Exactly solvable pieces for the SU(6) Heisenberg model on the triangle-decorated simple cubic lattice, J = (1, 1)

SU(6) spins, each with six colours, sit on the infinite simple cubic lattice with an extra site joined to both ends of every bond. Its 3D cell has four sites (A, B1 to B3), and A(1,0,0) is A shifted by (1,0,0) cells. Each cell's nine bonds form two symmetry classes:
class 1, J₁ = 1: A–A(1,0,0), A–A(0,1,0), A–A(0,0,1) (original bonds, making a connected net)
class 2, J₂ = 1: A–B1, A–B1(0,1,0), A–B2, A–B2(0,0,1), A–B3, A–B3(−1,0,0) (making a connected net)
H = Σ J Pᵢⱼ counts each bond once, and Pᵢⱼ swaps two sites' colours. Bound the ground-state energy per site, e.

Decimal bounds are rounded outwards (lower ones down, upper ones up). Gaps and percentages come from the printed numbers.

Let pₖ be the mean of ⟨P⟩ over class k. The classes have 3/4 and 3/2 bonds per site, so e = (3/4)p₁ + (3/2)p₂. An operator inequality on a small piece, averaged over its symmetry copies, constrains p₁ and p₂ in any state. Minimizing e under such constraints gives a lower bound. A piece's sites are numbered as listed. The sum C of all swaps within a set equals Σ (column − row) over the boxes of its Young diagram, which has at most six rows, and subsets' diagrams combine by the Littlewood–Richardson rule. Diagrams are given by row lengths, in the order of the C terms.

Single bonds allow −1 ≤ p₁, p₂ ≤ 1, so e ≥ −9/4, with the optimum p = (−1, −1).

Stars.
(a) On the six-arm star {A, B1, B2, B3, B1(0,1,0), B2(0,0,1), B3(−1,0,0)}, P₁₂+P₁₃+P₁₄+P₁₅+P₁₆+P₁₇ = C(1…7) − C(2…7) has minimum −5, at [2,1⁵] [2,1⁴] (C = −14, −9), and next −4, for example at [2,2,1³] [2,2,1,1] (C = −9, −5). Its six bonds of class 2 give 6p₂ ≥ −5, which the last optimum's −6 violates.
(b) On the twelve-arm star {A, B1, B2, B3, A(1,0,0), A(−1,0,0), A(0,1,0), A(0,−1,0), A(0,0,1), A(0,0,−1), B1(0,1,0), B2(0,0,1), B3(−1,0,0)}, P₁₂+P₁₃+P₁₄+P₁₅+P₁₆+P₁₇+P₁₈+P₁₉+P₁,₁₀+P₁,₁₁+P₁,₁₂+P₁,₁₃ = C(1…13) − C(2…13) has minimum −5, at [3,3,2³,1] [3,3,2³] (C = −17, −12), [3³,2,1,1] [3³,2,1] (C = −14, −9), [4,2⁴,1] [4,2⁴] (C = −15, −10) and others, and next −4. Its six class-1 and six class-2 bonds give 6p₁ + 6p₂ ≥ −5, which the last optimum's −12 violates.
By (a) and (b), e = (1/8)(6p₂) + (1/8)(6p₁ + 6p₂) ≥ −5/8 − 5/8 = −5/4, now at p = (0, −5/6).

Simplices gain nothing, as p = (0, −5/6) still satisfies the one inequality kept for these pieces: p₁ + 2p₂ ≥ −3, from equal weights on the triangle {A, B1, A(0,−1,0)}.

Complete multipartite pieces gain nothing, as p = (0, −5/6) still satisfies the one inequality kept for these pieces: 4p₁ ≥ −4, from equal weights on the square {A, A(1,1,0), A(1,0,0), A(0,1,0)} (opposite corners first).

Pieces with weighted inner bonds.
(c) On the triangle {B1, A, A(0,−1,0)}, 2(P₁₂+P₁₃) − P₂₃ = 2C(1…3) − 3C(2,3) has minimum −3, at [1³] [1,1] (C = −3, −1) and [2,1] [2] (C = 0, 1), and next 3, for example at [2,1] [1,1] (C = 0, −1). Its bonds 2–3 (class 1) and 1–2, 1–3 (class 2), counted with their weights, give −p₁ + 4p₂ ≥ −3, which the last optimum's −10/3 violates.
By (b) and (c), e = (3/20)(6p₁ + 6p₂) + (3/20)(−p₁ + 4p₂) ≥ −3/4 − 9/20 = −6/5, now at p = (−1/15, −23/30).

Trial states give upper bounds.
A group of n sites, antisymmetrized in n colours, has P = −1 inside. Between groups of n and m sites with s colours in common, ⟨P⟩ = s/(nm).
Colour {A, B1, A(0,0,1), B2(0,0,1), B3(−1,0,1)} with 1,2,3,4,5, {B2, A(0,0,−1), B2(0,0,−1), B3(0,0,−1), B1(0,1,−1)} with 1,2,3,4,6, {B3} with 6 and {B1(0,0,1)} with 6, and repeat by (1,0,0), (0,1,0) and (0,0,3). Then p₁ = (−1 + 2 × 4/25 + 6 × 1/5)/9 = 13/225 and p₂ = (8 × (−1) + 4 × 0 + 2 × 4/25 + 4 × 1/5)/18 = −86/225, so e ≤ −53/100 = −0.53.
Colour {A, A(0,0,1), B2(0,0,1), B3(−1,0,0), B2(0,0,2), B3(−1,0,1)} with 1,2,3,4,5,6, {B1} with 1 and {B2, A(0,0,−1), B1(0,0,−1), B1(0,1,−1), B3(−1,0,−1)} with 1,2,3,4,5, and repeat by (1,0,0), (0,2,−1) and (0,1,1). Then p₁ = (−1 + 7 × 1/6 + 1/5)/9 = 11/270 and p₂ = (9 × (−1) + 8 × 1/6 + 1/5)/18 = −56/135, so e ≤ −71/120 < −0.5916.
Random colours have e = 3/8, and the second state gains 29/30 on that.

Each row keeps the pieces above it, except in the last column. Gaps run from the exact fractions above to the −71/120 of the second state, relative to that gain.
pieces added | inequalities kept for these pieces (the strongest for each left side) | e ≥ | gap | e ≥ from these and single bonds
single bonds | 4 | −2.2500 | 172% | −2.2500
stars | 7 | −1.2500 | 68% | −1.2500
simplices | 1 | −1.2500 | 68% | −2.2500
complete multipartite pieces | 1 | −1.2500 | 68% | −2.2500
pieces with weighted inner bonds | 14 | −1.2000 | 63% | −2.2500
Of the inequalities kept in all rows together, 18 aren't printed above, as no bound in the table needs them.

So −1.2000 ≤ e ≤ −0.5916. The second state leaves slack 124/45 in (b) and 13/10 in (c). Multiplied by 3/20 and 3/20, that is 68% and 32% of the gap of 73/120. With e ≤ −71/120, single bonds and the lettered inequalities force −0.878 ≤ p₁ ≤ 0.475; −0.767 ≤ p₂ ≤ 0.045.

Varying J₂ alone also uses:
  6p₁ ≥ −5, from equal weights on the six-arm star {A, A(1,0,0), A(−1,0,0), A(0,1,0), A(0,−1,0), A(0,0,1), A(0,0,−1)}
The bound is then a broken line:
J₂ | optimal p | e ≥
0 to 1/2 | (−5/6, 0) | −5/8
1/2 to 2 | (−1/15, −23/30) | −1/20 − (23/20)J₂